Weighted clusters for a compass-type model on the bond-decorated body-centred cubic lattice, K = (1, 1)

Spins 1/2 with Pauli matrices σ = (X, Y, Z) sit on the infinite body-centred cubic lattice with an extra site on every bond. Its 3D cell has five sites (A, B1 to B4), and B2(−1,0,0) is B2 shifted by (−1,0,0) cells. Each cell's eight bonds form two symmetry classes:
class 1, K₁ = 1: x-bonds A–B1, A–B2, A–B3, A–B4 (making four-arm stars)
class 2, K₂ = 1: y-bonds A–B2(−1,0,0), A–B3(0,0,−1); z-bonds A–B1(1,1,1), A–B4(0,−1,0) (making four-arm stars)
H = Σ K σᵞᵢσᵞⱼ counts each bond once. Here γ is the bond's own axis. Bound the ground-state energy per site, e.

Bounds are rounded outwards (lower ones down, upper ones up). Gaps and percentages come from the printed numbers.

Let k₁, k₂ be the means of ⟨σᵞσᵞ⟩ over each class. Then e = 0.8 k₁ + 0.8 k₂. A symmetry that permutes the bonds' axes permutes X, Y and Z with them, by a rotation that includes time reversal if the permutation is odd. A site's half of its bonds splits by axis into anticommuting sums, with norms (2, 1, 1) at A and (0.5, 0.5) at B1. Their squares add, so e ≥ −(1/5)√(2² + 1² + 1²) − (4/5)√(0.5² + 0.5²) ≥ −1.0556.

Any state bounds e from above. These repeat a unit along the given cell vectors, perhaps with commuting or disjoint gates on top, so that interval arithmetic can evaluate them on the infinite lattice.
optimized unit | repeated by | e ≤
five unentangled spins | (1,0,0) (0,1,0) (0,0,1) | −0.8 + 10⁻⁶
five spins with 8 commuting gates exp(−iθSᶻSᶻ), one a bond, in local axes | (1,0,0) (0,1,0) (0,0,1) | −0.8777
one 15-site cluster | (1,1,−1) (1,0,1) (0,1,1) | −0.8466
one 15-site cluster joined by three 4-site gates | (1,1,−1) (1,0,1) (0,1,1) | −0.8803

For Anderson's cluster bound, spread one cell's total couplings, 4 for k₁ and 4 for k₂, over the matching terms in a cluster, to make an operator W. Averaged over its symmetry copies, ⟨W⟩ = 5e in the ground state, so e ≥ λ/5 for its lowest eigenvalue λ. The weights can be tuned, and other terms added with weights that cancel over equivalent places, since neither changes that average. These are six of 50 clusters tried with tuned weights, each the best trade-off of bound and simplicity in its size range, except IV, picked as a weaker contrast:
I, A with four of its eight neighbours: A, B1, B2(−1,0,0), B3(0,0,−1), B1(1,1,1)
II, a class-1 bond with five of its eight neighbours: A, B1, B4, A(−1,−1,−1), B2(−1,0,0), B3(0,0,−1), B1(1,1,1)
III, a class-1 bond with six of its eight neighbours: A, B1, B4(0,−1,0), B4, A(−1,−1,−1), B2(−1,0,0), B3(0,0,−1), B1(1,1,1)
IV, A with its eight neighbours: A, B1, B2, B3, B4, B2(−1,0,0), B3(0,0,−1), B4(0,−1,0), B1(1,1,1)
V, a class-1 bond with its eight neighbours and one further site: A, B1, B4(0,−1,0), B4, A(−1,−1,−1), B2(−1,0,0), B3(0,0,−1), B1(1,1,1), B2, B3, A(0,−1,0)
VI, A with its eight neighbours and four further sites: A, B1, B2(−1,0,0), B3(0,0,−1), B1(1,1,1), B2, B3, B4(0,−1,0), B4, A(−1,−1,−1), A(−1,0,0), A(0,0,−1), A(0,−1,0)

The table has certified lower bounds on e, with the number of free weights in brackets. The gap is from a row's best bound to the best trial state's energy, relative to that energy's magnitude, 0.8803.
cluster | sites | bonds by class | equal weights | tuned weights | added pair terms | added four-site terms | gap | seconds
I | 5 | 1+3 | −0.9978 | −0.9798 (1) | −0.9798 (4) | none free | 11% | 0.1
II | 7 | 2+4 | −0.9798 | −0.9564 (3) | −0.9564 (13) | −0.9564 (37) | 8.6% | 0.4
III | 8 | 2+5 | −0.9614 | −0.9564 (4) | −0.9564 (28) | not run | 8.6% | 0.3
IV | 9 | 4+4 | −0.9798 | none free | none free | none free | 11% | 0.1
V | 11 | 5+5 | −0.9883 | −0.9380 (6) | −0.9105 (57) | not run | 3.4% | 11
VI | 13 | 7+5 | −0.9950 | −0.9230 (7) | not run | not run | 4.9% | 14
On V, tuned weights close 47% of the gap from −0.9883 and added pair terms 25%. The 8 sites of III beat the 9 of IV by 0.0234.

Number the sites of VI from 1 to 13. Each row's terms share its weight evenly.
for | terms | equal weight | mean in a ground state of that W | tuned weight
k₁ | 1–2 | 4/7 | −0.420 | 2.23
k₁ | 1–6, 1–7 | 8/7 | −0.773 | 0.84
k₁ | 1–9 | 4/7 | −0.773 | 0.27
k₁ | 3–11, 4–12 | 8/7 | −0.942 | 0.33
k₁ | 8–13 | 4/7 | −0.871 | 0.33
k₂ | 1–3, 1–4 | 1.6 | −0.303 | 1.77
k₂ | 1–5 | 0.8 | −0.438 | 0.8
k₂ | 1–8 | 0.8 | −0.374 | 0.97
k₂ | 2–10 | 0.8 | −0.878 | 0.46
Equal weights let k₂ be −0.878 on 2–10 but −0.303 on the equivalent 1–3. Tuning gives these two terms the weights 0.46 and 0.89, and both means become −0.349 in a mixture of the tuned W's lowest states. With these rounded weights, interval Cholesky factorization proves W ≥ −4.6148, so e ≥ −0.9230.

The best lower bound is the table's entry for V with added pair terms, whose certificate isn't printed. So −0.9105 ≤ e ≤ −0.8803, which is 0.0803 to 0.1105 below the unentangled state's −0.8. Diagonalizing 10 sites with periods (1,1,0) (1,0,1) (0,1,1) gives an uncertified −0.8837.
uncertified mean | optimum of cluster V | best trial state | difference × coefficient in e
k₁ | −0.8206 | −0.8986 | −0.0624
k₂ | −0.3175 | −0.2018 | 0.0926
The last column adds up to 0.0302, which is cluster V's gap.

Retuning cluster V, without added terms, at other values of K₂ gives these bounds, beside its uncertified means:
K₂ | e ≥ | k₁ | k₂
0.25 | −0.8070 | −0.99 | −0.07
0.5 | −0.8306 | −0.96 | −0.17
0.75 | −0.8740 | −0.89 | −0.27
1.25 | −1.0201 | −0.71 | −0.45
1.5 | −1.1163 | −0.63 | −0.51
2 | −1.3371 | −0.50 | −0.59
Used as a trial state at another K₂, the original ground state has energy e + (0.8 k₂)(K₂ − 1), which can't be below that row's bound. Since e ≤ −0.8803, K₂ = 2 gives k₂ ≥ (−1.3371 + 0.8803)/0.8 ≥ −0.571 and K₂ = 0.5 gives k₂ ≤ (−0.8306 + 0.8803)/(−0.4) ≤ −0.124.